One electron on the bare nuclei of C₃H₆O₂ (SMILES OC1(O)CC1)

The 11 nuclei of C₃H₆O₂ are fixed by this idealized Z-matrix, in bohr and degrees:
O1
C2 O1 2.68
O3 C2 2.68 O1 116
C4 C2 2.82 O1 117 O3 145
C5 C4 2.85 C2 59.5 O1 108
H6 O1 1.84 C2 109.5 O3 61
H7 O3 1.84 C2 109.5 O1 61
H8 C4 2.05 C2 118 C5 107
H9 C4 2.05 C2 118 C5 −108
H10 C5 2.05 C2 118 C4 107
H11 C5 2.05 C2 118 C4 −108
One nonrelativistic electron in ℝ³ has H = −½Δ − Σ Zᵢ/rᵢ in atomic units. We enclose the deepest levels of this ion, C₃H₆O₂³⁹⁺.

Bounds are rounded outwards (lower ones down, upper ones up). Percentages come from the printed numbers.

Near a nucleus Z, the other 10 attract by Φ + U₁ + U₂ + …, where the multipole Uₗ has the angular mean square (Mₗrˡ)²/(2l+1), so M₁ is the field. Its 1s level should be near e = −Z²/2 − Φ. Distances are shown rounded, but all sums use them unrounded.
O1: Φ = 6/2.68 + 8/4.55 + 6/4.69 + 6/4.70 + 1/1.84 + 1/4.97 + 2×1/6.41 + 1/5.03 + 1/5.05 ≈ 8.009, so e ≈ −40.009. The fields, 0.84 from C2, 0.39 from O3, 0.30 from H6, 0.27 from C4 and 6 more, combine to M₁ = 1.66; M₂ = 0.407 and M₃ = 0.182.
C2: Φ = 2×8/2.68 + 6/2.82 + 6/2.81 + 2×1/3.72 + 4×1/4.19 ≈ 11.722, so e ≈ −29.722. The fields, 1.1 from O1, 1.1 from O3, 0.76 from C5, 0.75 from C4 and 6 more, combine to M₁ = 0.191; M₂ = 0.491 and M₃ = 0.370.
O3: Φ = 8/4.55 + 6/2.68 + 2×6/4.69 + 1/4.97 + 1/1.84 + 1/5.04 + 2×1/6.41 + 1/5.03 ≈ 8.011, so e ≈ −40.011. The fields, 0.84 from C2, 0.39 from O1, 0.30 from H7, 0.27 from C5 and 6 more, combine to M₁ = 1.66; M₂ = 0.407 and M₃ = 0.182.
C4: Φ = 2×8/4.69 + 6/2.82 + 6/2.85 + 1/6.17 + 1/5.42 + 2×1/2.05 + 1/4.21 + 1/4.22 ≈ 9.439, so e ≈ −27.439. The fields, 0.75 from C2, 0.74 from C5, 0.36 from O1, 0.36 from O3 and 6 more, combine to M₁ = 1.69; M₂ = 0.365 and M₃ = 0.194.
C5: Φ = 8/4.70 + 6/2.81 + 8/4.69 + 6/2.85 + 1/5.43 + 1/6.16 + 1/4.21 + 1/4.23 + 2×1/2.05 ≈ 9.444, so e ≈ −27.444. The fields, 0.76 from C2, 0.74 from C4, 0.36 from O3, 0.36 from O1 and 6 more, combine to M₁ = 1.69; M₂ = 0.366 and M₃ = 0.195.

Cutting space into disjoint balls and their exterior, with Neumann conditions, lowers every level. For a nucleus alone in a ball of radius d, the slopes of hydrogen's regular s and p solutions at Zd give floors, in units of Z²: O (d = 1) has its first two levels above −0.501×64 and −0.159×64; C (d = 0.8) has its first two levels above −0.509×36 and −0.193×36; H (d = 0.5) has no level under −3.056. In C2's ball the others attract by at most Σ Z/(distance − 0.8) ≈ 2×8/1.88 + 6/2.02 + 6/2.01 + 2×1/2.92 + 4×1/3.39, which rounds up to 16.4. The exterior's potential is harmonic, so it is lowest on some ball's surface. For each ball, here are that attraction, the floors under its first two levels, and the floor under the potential on its surface.
ball | others | first | second | surface
O1, O3 | 11.4 | −43.5 | −21.6 | −19.4
C2 | 16.4 | −34.8 | −23.4 | −23.9
C4 | 12.6 | −31.0 | −19.6 | −20.1
C5 | 12.7 | −31.1 | −19.7 | −20.2
H6 (the worst H) | 12.8 | −15.9 | – | −14.8
So at most 5 levels lie under ρ = −23.9, set by C2's surface, and the ground energy is at least −43.5, against −800 for the united atom.

With that count, Temple's lower bound lies about σ²/(−23.9 − e) under the energy of a trial function with variance σ². A plain 1s has σ² ≈ M₁²/Z² + 9M₂²/2Z⁴ + 45M₃²/Z⁶. The factor 1 + Σ Uₗ(1/(lZ²) + r/((l+1)Z)), over l ≤ L, cancels those multipoles and gains about 9M₁²/4Z⁴ + 15M₂²/2Z⁶ + 525M₃²/8Z⁸.
O1: σ² ≈ 1.66²/64 + 0.407²/910 + 0.182²/5825 ≈ 0.043, and with every remainder bounded it is at most 0.044, costing 0.044/16.1 = 0.0027. Polarizing gains 0.0015 + 4.7×10⁻⁶ + 1.3×10⁻⁷, and leaves σ² ≤ 0.00028, 2.6×10⁻⁵, 1.9×10⁻⁵ for L = 1, 2, 3.
C2: σ² ≈ 0.191²/36 + 0.491²/288 + 0.370²/1037 ≈ 0.0020, and with every remainder bounded it is at most 0.0021, costing 0.0021/5.82 = 0.00036. Polarizing gains 6.3×10⁻⁵ + 3.9×10⁻⁵ + 5.3×10⁻⁶, and leaves σ² ≤ 0.0011, 0.00016, 6.5×10⁻⁶ for L = 1, 2, 3.
O3: σ² ≈ 1.66²/64 + 0.407²/910 + 0.182²/5825 ≈ 0.043, and with every remainder bounded it is at most 0.044, costing 0.044/16.1 = 0.0027. Polarizing gains 0.0015 + 4.7×10⁻⁶ + 1.3×10⁻⁷, and leaves σ² ≤ 0.00028, 2.6×10⁻⁵, 1.9×10⁻⁵ for L = 1, 2, 3.
C4: σ² ≈ 1.69²/36 + 0.365²/288 + 0.194²/1037 ≈ 0.080, and with every remainder bounded it is at most 0.081, costing 0.081/3.54 = 0.023. Polarizing gains 0.0050 + 2.1×10⁻⁵ + 1.5×10⁻⁶, and leaves σ² ≤ 0.0012, 0.00028, 0.00023 for L = 1, 2, 3.
C5: σ² ≈ 1.69²/36 + 0.366²/288 + 0.195²/1037 ≈ 0.080, and with every remainder bounded it is at most 0.081, costing 0.081/3.54 = 0.023. Polarizing gains 0.0050 + 2.2×10⁻⁵ + 1.5×10⁻⁶, and leaves σ² ≤ 0.0012, 0.00028, 0.00023 for L = 1, 2, 3.

Lehmann's method treats the 5 functions together: if (H−λ)(H−ρ) is negative on the span of m of them, m levels lie between λ and ρ. Terms between sites are bounded by Cauchy–Schwarz. This and Ritz's upper bounds take 0.6 s of interval arithmetic. The table has each level's enclosure without polarization, its widths before rounding as L grows, and the best enclosure.
level | near | L=0 | widths at L=1, 2, 3 | best | width/Φ
1 | O3 | [−40.0135, −40.0107] | 2×10⁻⁵, 1×10⁻⁶, 1×10⁻⁶ | [−40.012310, −40.012308] | 2×10⁻⁵%
2 | O1 | [−40.0116, −40.0088] | 2×10⁻⁵, 1×10⁻⁶, 1×10⁻⁶ | [−40.010400, −40.010398] | 2×10⁻⁵%
3 | C2 | [−29.72240, −29.72204] | 0.0002, 3×10⁻⁵, 1×10⁻⁶ | [−29.722154, −29.722152] | 2×10⁻⁵%
4 | C5 | [−27.467, −27.443] | 0.0004, 0.0001, 0.0001 | [−27.4490, −27.4488] | 0.002%
5 | C4 | [−27.462, −27.439] | 0.0004, 0.0001, 0.0001 | [−27.4443, −27.4441] | 0.002%

Only the rounding of the Z-matrix makes Φ differ within {O1, O3} and {C4, C5}, which symmetry would make equivalent. The C levels spread over at least 2.27, from C2 up to C4. To more digits C5's e is in [−27.4437898, −27.4437897], so level 4 lies between 0.00501 and 0.00522 below it. The balls' −43.5 was 8.7% too low.